At which order in the interaction does each density-matrix bound fail? The pentadienyl anion (C₅H₇⁻) with C3–H4 at 2.2 Å, (10e, 10o)

The model geometry is planar C2v, with these bond lengths in Å: C1–C2, C4–C5 1.36; C2–C3, C3–C4 1.40; C1–H1, C5–H6 1.08; C1–H2, C5–H7 1.08; C2–H3, C4–H5 1.09; C3–H4 1.09. Angles: C4–C3–C2 124°, C1–C2–C3 128°, H3–C2–C3 116°, H1–C1–C2 122°, H2–C1–C2 122°. Dihedrals: C4–C3–C2–C1 180°, H1–C1–C2–C3 180°. From there C3–H4 is set to 2.2 Å, the pieces moving rigidly. H is the Coulomb Hamiltonian of 10 electrons in the 10 active orbitals of a ¹A₁ CASSCF/6-31G solution, with 14 inner orbitals (7 a₁, 1 b₁, 6 b₂) kept full. The orbitals listed are the canonical Hartree–Fock orbitals of this H. This finite model is defined by its integrals in double precision, and its lower bounds say nothing about the continuum.

Orbitals (C2v labels; main atomic weights):
1 (a₁): σ(C1–C2, C4–C5); C2/C4 2p 38%, C1/C5 2p 35%
2 (b₂): σ(C1–C2, C4–C5); C2/C4 2p 41%, C1/C5 2p 36%
3 (a₂): π(C1–C2, C4–C5); C1/C5 2p 54%, C2/C4 2p 46%
4 (a₁): σ(C3–H4); H4 1s 62%, C3 2p 29%
5 (b₁): π(C1–C2, C4–C5); C1/C5 2p 78%, C2/C4 2p 18%
6 (a₁): σ*(C3–H4); C3 2p 44%, H4 1s 38%
7 (a₂): π*(C1–C2, C4–C5); C2/C4 2p 53%, C1/C5 2p 46%
8 (b₁): π*(C–C); C2/C3/C4 2p 71%, C1/C5 2p 22%
9 (a₁): σ*(C1–C2, C4–C5); C1/C5 2p 28%, C2/C4 2s 26%, C1/C5 2s 23%
10 (b₂): σ*(C1–C2, C4–C5); C2/C4 2p 30%, C1/C5 2p 26%, C1/C5 2s 24%

The determinant Φ with occupations |2222200000⟩ lies at −193.0637 hartree. E is H's lowest singlet eigenvalue, in millihartree (mEh) from there, and −E will be called the correlation energy. Now let F be Φ's Fock operator and H(λ) = F + λ(H − F), with integrals again in double precision. E(λ) is its lowest singlet eigenvalue minus ⟨Φ|H(λ)|Φ⟩. How do the lower bounds on E(λ)/λ² depend on λ?

Energy bounds are rounded outwards (lower ones down, upper ones up). The gaps and percentages that follow come from the printed numbers.

⟨H⟩ is linear in the one- and two-electron density matrices (the moments), so its minimum under conditions that every state obeys is a lower bound, here certified in interval arithmetic. The minimizing moments are called the optimum. With annihilators a, occupations n = a†a and their total N, ⟨B†B⟩ ≥ 0 for any linear combination B of monomials aa (D), a†a† (Q) or a†a (G). For aaa (T1) or a†aa (T2), the three-electron terms cancel in ⟨B†B + BB†⟩ ≥ 0. The moments are spin-invariant, and obey the sum rules ⟨X(N − 10)⟩ = ⟨XS_z⟩ = 0 for X = 1 or a†a.

The orbital energies are −567, −520, −184, −156, −105, 293, 426, 606, 1052, 1100 mEh. As λ → 0, E/λ² tends to the MP2 energy. In it, moving electrons i,j → a,b gives −c(x² + y² − xy)/Δ, with the repulsion integrals x = (i,a|j,b) and y = (i,b|j,a), the rise Δ in orbital energies, and c = 1, 2 or 4 orderings of the indices. The largest terms are:
4,4 → 6,6: (4,6|4,6) = 163, so −163²/898 = −29.6
3,5 → 7,8: (3,7|5,8) = −63 and (3,8|5,7) = −52, so −4×(63² + 52² − 63×52)/1321 = −10.3
1,2 → 9,10: (1,9|2,10) = 78 and (1,10|2,9) = 73, so −4×(78² + 73² − 78×73)/3239 = −7.1
5,5 → 7,7: (5,7|5,7) = 78, so −78²/1062 = −5.7
2,3 → 7,10: (2,7|3,10) = −11 and (2,10|3,7) = −61, so −4×(11² + 61² − 11×61)/2230 = −5.7
1,3 → 7,9: (1,7|3,9) = −12 and (1,9|3,7) = −60, so −4×(12² + 60² − 12×60)/2229 = −5.4
3,3 → 7,7: (3,7|3,7) = 77, so −77²/1220 = −4.9
From unrounded integrals, all terms add up to −106.91 (uncertified).

Bounds on E/λ², from above by the numerically exact full-CI state Ψ, with each gap as a share of that correlation energy. Pauli caps each spin orbital at one electron, and – was not solved. At λ = 2, the lowest state is no longer one that resembles Φ.
λ | weight of Φ | upper | D+Pauli | DQ | DG | DQG | DQG+T1 | DQG+T1+T2
1/32 | 0.99993 | −107.875 | −146856 (136035%) | −623 (478%) | −112.96 (4.7%) | −110.78 (2.7%) | −108.557 (0.63%) | –
1/16 | 0.99969 | −108.866 | −73644 (67546%) | −605 (456%) | −113.99 (4.7%) | −111.79 (2.7%) | −109.543 (0.62%) | –
1/8 | 0.9987 | −110.9322 | −37038 (33288%) | −573 (417%) | −116.13 (4.7%) | −113.91 (2.7%) | −111.609 (0.61%) | −110.9336 (0.0013%)
1/4 | 0.9943 | −115.4247 | −18769 (16161%) | −523 (353%) | −120.86 (4.7%) | −118.58 (2.7%) | −116.148 (0.63%) | −115.4317 (0.0061%)
1/2 | 0.9715 | −126.1603 | −9871 (7724%) | −462 (266%) | −132.41 (5.0%) | −130.02 (3.1%) | −127.182 (0.81%) | −126.2023 (0.033%)
1 | 0.813 | −157.524 | −5795 (3579%) | −1996 (1167%) | −168.63 (7.1%) | −164.94 (4.7%) | −160.26 (1.7%) | −157.820 (0.19%)
2 | 0.000 | −265.69 | −3647 (1273%) | −2251 (747%) | −295.0 (11%) | −284.14 (6.9%) | −272.56 (2.6%) | −267.83 (0.81%)
−1/2 | 0.9860 | −94.3314 | −20131 (21241%) | −3883 (4016%) | −99.47 (5.4%) | −97.80 (3.7%) | −95.661 (1.4%) | −94.3595 (0.030%)
−1 | 0.954 | −85.589 | −11535 (13377%) | −6952 (8023%) | −92.29 (7.8%) | −90.75 (6.0%) | −88.76 (3.7%) | −85.939 (0.41%)
seconds at λ = 1 | – | – | 0.2 | 0.2 | 0.4 | 0.6 | 1.2 | 9.6

If a gap in E goes as λᵖ, then doubling λ multiplies the gap in E/λ² by 2ᵖ⁻².
conditions | λ | p
D+Pauli | 1/32 to 1/16 | 2 + log₂(73535.134/146748.125) = 1.0
DQ | 1/32 to 1/16 | 2 + log₂(496.134/515.125) = 1.9
DG | 1/32 to 1/16 | 2 + log₂(5.124/5.085) = 2.0
DQG | 1/32 to 1/16 | 2 + log₂(2.924/2.905) = 2.0
DQG+T1 | 1/32 to 1/16 | 2 + log₂(0.677/0.682) = 2.0
DQG+T1+T2 | 1/4 to 1/2 | 2 + log₂(0.0420/0.0070) = 4.6
To judge by these couplings: D+Pauli fails already at first order; DQ, DG, DQG and DQG+T1 get the second-order (MP2) term wrong; DQG+T1+T2 has an error that falls much faster than λ².

An eigenvalue is the least value of a condition's mean square over B with coefficients of norm 1. These are uncertified, like the moments below (– if above −10⁻⁵).
λ | 1/8 | 1/4 | 1/2 | 1 | 2 | −1/2 | −1
G at the DQ optimum | −0.039 | −0.13 | −0.46 | −4.0 | −4.0 | −4.0 | −4.0
T1 at the DQG optimum | −0.00007 | −0.00030 | −0.0013 | −0.0086 | −0.11 | −0.0014 | −0.0051
T2 at the DQG optimum | −0.00016 | −0.00063 | −0.0026 | −0.014 | −0.17 | −0.0030 | −0.0099

At λ = 1/4, the DQ optimum violates G, for example on orbital 4 [σ(C3–H4)]. For B = a†₄↑a₄↓, B†B = (1−n₄↑)n₄↓ = n₄↓ − n₄↑n₄↓ has the rounded mean 0.000 in Ψ, but −0.005 in that optimum.

At λ = 1/4, the DQG optimum violates T1, for example on orbitals 5 [π(C1–C2, C4–C5)], 7 [π*(C1–C2, C4–C5)] and 8 [π*(C–C)]. For B = a₈↑a₇↑a₅↑ (braces are anticommutators), {B†, B} = n₅↑n₇↑n₈↑ + (1−n₅↑)(1−n₇↑)(1−n₈↑) = 1 − n₅↑ − n₇↑ − n₈↑ + n₅↑n₇↑ + n₅↑n₈↑ + n₇↑n₈↑ has the mean 0.00002 in Ψ, but −0.00010 in that optimum.

At λ = 2, the DQ optimum violates G, for example on orbitals 1, 2 [σ(C1–C2, C4–C5)] and 9, 10 [σ*(C1–C2, C4–C5)]. Take B₁ = a†₁↑a₉↓ and B₂ = a†₂↑a₁₀↓.
rounded mean of | Ψ | DQ
B₁†B₁ = (1−n₁↑)n₉↓ = n₉↓ − n₁↑n₉↓ | 0.035 | −0.287
B₂†B₂ = (1−n₂↑)n₁₀↓ = n₁₀↓ − n₂↑n₁₀↓ | 0.036 | −0.294
B₁†B₂ = a†₉↓a₁↑a†₂↑a₁₀↓ = −a†₂↑a†₉↓a₁₀↓a₁↑ | 0.028 | 1.297
The last column's −0.294 for B₂ is already impossible, and the cross term makes it worse. For B = B₁ − B₂, ⟨B†B⟩ = −0.287 − 0.294 − 2×1.297 = −3.175, against 0.015 in Ψ.

At λ = 2, the DQG optimum violates T1, for example on orbitals 5 [π(C1–C2, C4–C5)], 6 [σ*(C3–H4)] and 8 [π*(C–C)]. Take B₁ = a₈↑a₆↓a₅↑ and B₂ = a₆↑a₅↓a₅↑.
rounded mean of | Ψ | DQG
{B₁†, B₁} = n₅↑n₆↓n₈↑ + (1−n₅↑)(1−n₆↓)(1−n₈↑) = 1 − n₅↑ − n₆↓ − n₈↑ + n₅↑n₆↓ + n₅↑n₈↑ + n₆↓n₈↑ | 0.399 | 0.345
{B₂†, B₂} = n₅↑n₅↓n₆↑ + (1−n₅↑)(1−n₅↓)(1−n₆↑) | 0.138 | 0.015
{B₁†, B₂} = [n₅↑ + (1−n₅↑)]a†₆↓a†₈↑a₆↑a₅↓ = a†₆↓a†₈↑a₆↑a₅↓ | −0.136 | −0.131
In the last column the cross term's size exceeds the Cauchy–Schwarz limit √(0.345×0.015) = 0.072. For B = B₁ + 2B₂, ⟨B†B + BB†⟩ = 0.345 + 4×0.015 − 4×0.131 = −0.119, against 0.407 in Ψ.

At λ = −1, the DG optimum violates Q, for example on orbitals 4 [σ(C3–H4)] and 6 [σ*(C3–H4)]. For B = a†₄↑a†₆↑, B†B = (1−n₄↑)(1−n₆↑) = 1 − n₄↑ − n₆↑ + n₄↑n₆↑ has the rounded mean 0.000 in Ψ, but −0.004 in that optimum.

The DQ gap is 166 times the DG gap with repulsion (λ = 1), and 1025 times it with attraction (λ = −1).